Weighted clusters for the spin-1/2 Heisenberg model on a modulated body-centred cubic lattice, J = (0.8, 0.5, 1, 0.6)

Spins 1/2 sit on an infinite body-centred cubic lattice with a periodic pattern of couplings. Its 3D cell has four sites (A1, A2, B1, B2), and B1(−1,−1,−1) is B1 shifted by (−1,−1,−1) cells. Each cell's 16 bonds form four symmetry classes:
class 1, J₁ = 0.8: A1–B1, A1–B1(−1,−1,−1), A2–B2, A2–B2(0,1,0) (making chains)
class 2, J₂ = 0.5: B1–B2, B1–B2(0,1,0), B1–B2(0,0,−1), B1–B2(1,1,0) (making a connected net)
class 3, J₃ = 1: A1–B1(−1,0,0), A1–B1(−1,−1,0), A2–B2(−1,0,0), A2–B2(0,1,1) (making chains)
class 4, J₄ = 0.6: A1–A2, A1–A2(0,0,−1), A1–A2(0,−1,−1), A1–A2(−1,−1,−1) (making a connected net)
H = Σ J Sᵢ·Sⱼ counts each bond once, with ħ = 1. Bound the ground-state energy per site, e.

Bounds are rounded outwards (lower ones down, upper ones up), and a tiny safety margin can shift even round values. Unless stated otherwise, gaps and percentages come from the printed numbers.

Let c₁, c₂, c₃, c₄ be the means of ⟨S·S⟩ over each class. Then e = 0.8 c₁ + 0.5 c₂ + c₃ + 0.6 c₄. Adding angular momenta shows 2c₁ + 2c₃ ≥ −3/2 on a four-arm star (A1, B1, B1(−1,0,0), B1(−1,−1,0), B1(−1,−1,−1)), 4c₂ + 2c₃ ≥ −2 on a six-arm star (B1, B2, A1(1,0,0), B2(0,1,0), B2(0,0,−1), A1(1,1,0), B2(1,1,0)), 2c₁ + 2c₃ + 4c₄ ≥ −5/2 on an eight-arm star and 2c₁ + 4c₂ + 2c₃ ≥ −5/2 on an eight-arm star. Multiplying by 0.225, 0.1, 0.15 and 0.025 and summing gives e ≥ −0.9750.

Any state bounds e from above. These repeat a unit along the given cell vectors, perhaps with commuting or disjoint gates on top, so that interval arithmetic can evaluate them on the infinite lattice.
optimized unit | repeated by | e ≤
four unentangled spins | (1,0,0) (0,1,0) (0,0,1) | −0.725 + 10⁻⁶
four spins with 16 commuting gates exp(−iθSᶻSᶻ), one a bond, in local axes | (1,0,0) (0,1,0) (0,0,1) | −0.8291
one 16-site cluster | (1,2,1) (1,1,2) (1,0,−1) | −0.7847
one 16-site cluster joined by four 4-site gates | (1,2,1) (1,1,2) (1,0,−1) | −0.8143

For Anderson's cluster bound, spread one cell's total couplings, 3.2 for c₁, 2 for c₂, 4 for c₃ and 2.4 for c₄, over the matching terms in a cluster, to make an operator W. Averaged over its symmetry copies, ⟨W⟩ = 4e in the ground state, so e ≥ λ/4 for its lowest eigenvalue λ. The weights can be tuned, and other terms added with weights that cancel over equivalent places, since neither changes that average. These are six of 50 clusters tried with tuned weights, each the best trade-off of bound and simplicity in its size range, except V, picked as a weaker contrast:
I, a class-2 bond with four of its 14 neighbours: B1, B2, A1(1,0,0), A2, A2(1,0,0), A2(0,−1,−1)
II, A1 with six of its eight neighbours and one further site: A1, A2(0,0,−1), A2(0,−1,−1), B2(0,0,−1), B1, B1(−1,−1,−1), B1(−1,0,0), B1(−1,−1,0)
III, A1 with its eight neighbours and two further sites: A1, A2(0,0,−1), A2(0,−1,−1), B2(0,0,−1), A2, A2(−1,−1,−1), B2(−1,0,0), B1(−1,0,0), B1(−1,−1,0), B1, B1(−1,−1,−1)
IV, A1 with its eight neighbours and four further sites: A1, A2(−1,−1,−1), A2(0,0,−1), A2(0,−1,−1), A2, B1(−1,0,0), B1(−1,−1,0), B2(−1,0,0), B1(−1,−1,−1), B2(−1,0,−1), B2(−1,−1,−1), B1, B2(0,0,−1)
V, a square with eight of its 22 neighbours and one further site: A1, A2(0,0,−1), A1(0,1,0), B1(−1,0,0), A1(−1,0,0), A1(0,1,1), A2(−1,0,0), B2(0,1,0), B2(−1,0,−1), B1, B1(0,1,0), B1(−1,0,−1), B1(−1,−1,−1)
VI, A1 with its eight neighbours and seven further sites: A1, A2(0,0,−1), A2(0,−1,−1), B2(0,0,−1), B1, B1(−1,−1,−1), A2, A2(−1,−1,−1), B1(−1,0,0), B1(−1,−1,0), A1(0,1,0), A1(0,−1,0), B2, B2(0,1,0), B2(−1,0,−1), B2(−1,−1,−1)

The table has certified lower bounds on e, with the number of free weights in brackets. The gap is from a row's best bound to the best trial state's energy, relative to that energy's magnitude, 0.8291.
cluster | sites | bonds by class | equal weights | tuned weights | added pair terms | added four-site terms | gap | seconds
I | 6 | 1+1+3+2 | −1.1640 | −1.1474 (1) | none free | none free | 38% | <0.1
II | 8 | 4+2+2+2 | −1.0252 | −1.0159 (1) | none free | none free | 23% | 0.2
III | 11 | 4+4+4+4 | −1.0009 | −0.9665 (4) | −0.9658 (8) | −0.9657 (11) | 16% | 0.3
IV | 13 | 6+8+6+4 | −0.9960 | −0.9528 (12) | −0.9472 (29) | not run | 14% | 2
V | 13 | 6+6+4+4 | −1.0724 | −0.9974 (4) | −0.9865 (9) | not run | 19% | 0.8
VI | 16 | 8+10+8+6 | −1.0186 | −0.9470 (8) | −0.9433 (19) | not run | 14% | 22
On VI, tuned weights close 38% of the gap from −1.0186 and added pair terms 2.0%. The 11 sites of III beat the 13 of V by 0.0208.

Number the sites of IV from 1 to 13. Each row's terms share its weight evenly.
for | terms | equal weight | mean in a ground state of that W | tuned weight
c₁ | 1–9 | 8/15 | −0.299 | 1.4
c₁ | 1–12 | 8/15 | −0.294 | 1.3
c₁ | 2–10, 2–11 | 16/15 | −0.340 | 0.4
c₁ | 3–13, 4–13 | 16/15 | −0.380 | 0.1
c₂ | 6–8, 7–8 | 0.5 | −0.273 | 0.6
c₂ | 6–10, 7–11 | 0.5 | −0.301 | 0.5
c₂ | 9–10, 9–11 | 0.5 | −0.304 | 0.6
c₂ | 9–13 | 0.25 | −0.328 | 0.2
c₂ | 12–13 | 0.25 | −0.320 | 0.1
c₃ | 1–6, 1–7 | 4/3 | −0.334 | 3.2
c₃ | 2–8 | 2/3 | −0.360 | 0.3
c₃ | 3–10, 4–11 | 4/3 | −0.455 | 0.3
c₃ | 5–8 | 2/3 | −0.502 | 0.2
c₄ | 1–2 | 0.6 | −0.288 | 0.6
c₄ | 1–3, 1–4 | 1.2 | −0.274 | 1.2
c₄ | 1–5 | 0.6 | −0.284 | 0.6
Equal weights let c₃ be −0.502 on 5–8 but −0.334 on the equivalent 1–6. Tuning gives these two terms the weights 0.20 and 1.6, and both means become −0.366 in a mixture of the tuned W's lowest states. For total Sᶻ = 1/2, 3/2, 5/2, 7/2, 9/2, W's lowest levels are −3.8125, −3.8125, −3.6189, −3.2298, −2.6640, and no other sector goes below the least of them. With these rounded weights, interval Cholesky factorization proves W ≥ −3.8126, so e ≥ −0.9532. The table's −0.9528 comes from a separate certificate, with the weights tuned to seven decimals.

That optimum still tells apart operators that the lattice makes equivalent. Added terms equalize the sets (a), (b) and (c) in turn, each the best of up to four tried, using nine of the 17 further free weights.
set | added terms | mean just before its turn | weight
(a) | S·S on 6–9, 7–9 | 0.237 | 1.06
(a) | S·S on 6–12, 7–12 | 0.238 | 0.13
(a) | S·S on 8–10, 8–11 | 0.226 | −1.48
(a) | S·S on 10–13, 11–13 | 0.237 | 0.29
(b) | S·S on 1–10, 1–11 | 0.234 | −1.46
(b) | S·S on 2–6, 2–7 | 0.242 | 0.83
(b) | S·S on 3–9, 4–9 | 0.235 | −0.1
(b) | S·S on 3–12, 4–12 | 0.242 | 0.59
(b) | S·S on 5–6, 5–7 | 0.239 | 0.14
(c) | S·S on 1–13 | 0.229 | −0.21
(c) | S·S on 2–9 | 0.238 | 0.08
(c) | S·S on 5–12 | 0.238 | 0.13
The 16 earlier weights are now 1.36, 1.3, 0.47, 0.07, 0.64, 0.53, 0.72, 0.1, 0.01, 2.85, 0.29, 0.55, 0.31, 0.62, 1.17, 0.61. With this rounding, W ≥ −3.7916, so e ≥ −0.9479, a gain of 0.0053. With unrounded weights, the three steps bring 41%, 55% and 4% of the gain. The table's −0.9472 comes from a separate certificate, with all 29 free weights tuned to seven decimals.

The best lower bound is the table's entry for VI with added pair terms, whose certificate isn't printed. So −0.9433 ≤ e ≤ −0.8291, which is 0.1041 to 0.2183 below the unentangled state's −0.725. Quantum Monte Carlo on 864 sites at temperature 1/40 gives an uncertified −0.8427 ± 0.0002, 88% of the way from the lower bound to the upper.
uncertified mean | optimum of cluster VI | best trial state | difference × coefficient in e
c₁ | −0.3427 | −0.2873 | 0.0443
c₂ | −0.3426 | −0.2589 | 0.0419
c₃ | −0.3429 | −0.3123 | 0.0306
c₄ | −0.2580 | −0.2627 | −0.0028
The last column adds up to 0.1140, which differs from cluster VI's gap of 0.1142 owing to rounding.

Retuning cluster IV, without added terms, at other values of J₄ gives these bounds, beside its uncertified means:
J₄ | e ≥ | c₁ | c₂ | c₃ | c₄
0 | −0.8311 | −0.36 | −0.33 | −0.38 | −0.15
0.2 | −0.8654 | −0.35 | −0.33 | −0.38 | −0.19
0.4 | −0.9064 | −0.34 | −0.34 | −0.37 | −0.22
0.8 | −1.0036 | −0.33 | −0.35 | −0.36 | −0.26
1 | −1.0580 | −0.32 | −0.36 | −0.35 | −0.28
1.4 | −1.1746 | −0.30 | −0.36 | −0.33 | −0.30
Used as a trial state at another J₄, the original ground state has energy e + (c₄)(J₄ − 0.6), which can't be below that row's bound. Since e ≤ −0.8291, J₄ = 1.4 gives c₄ ≥ (−1.1746 + 0.8291)/0.8 ≥ −0.432 and J₄ = 0 gives c₄ ≤ (−0.8311 + 0.8291)/(−0.6) ≤ 0.004.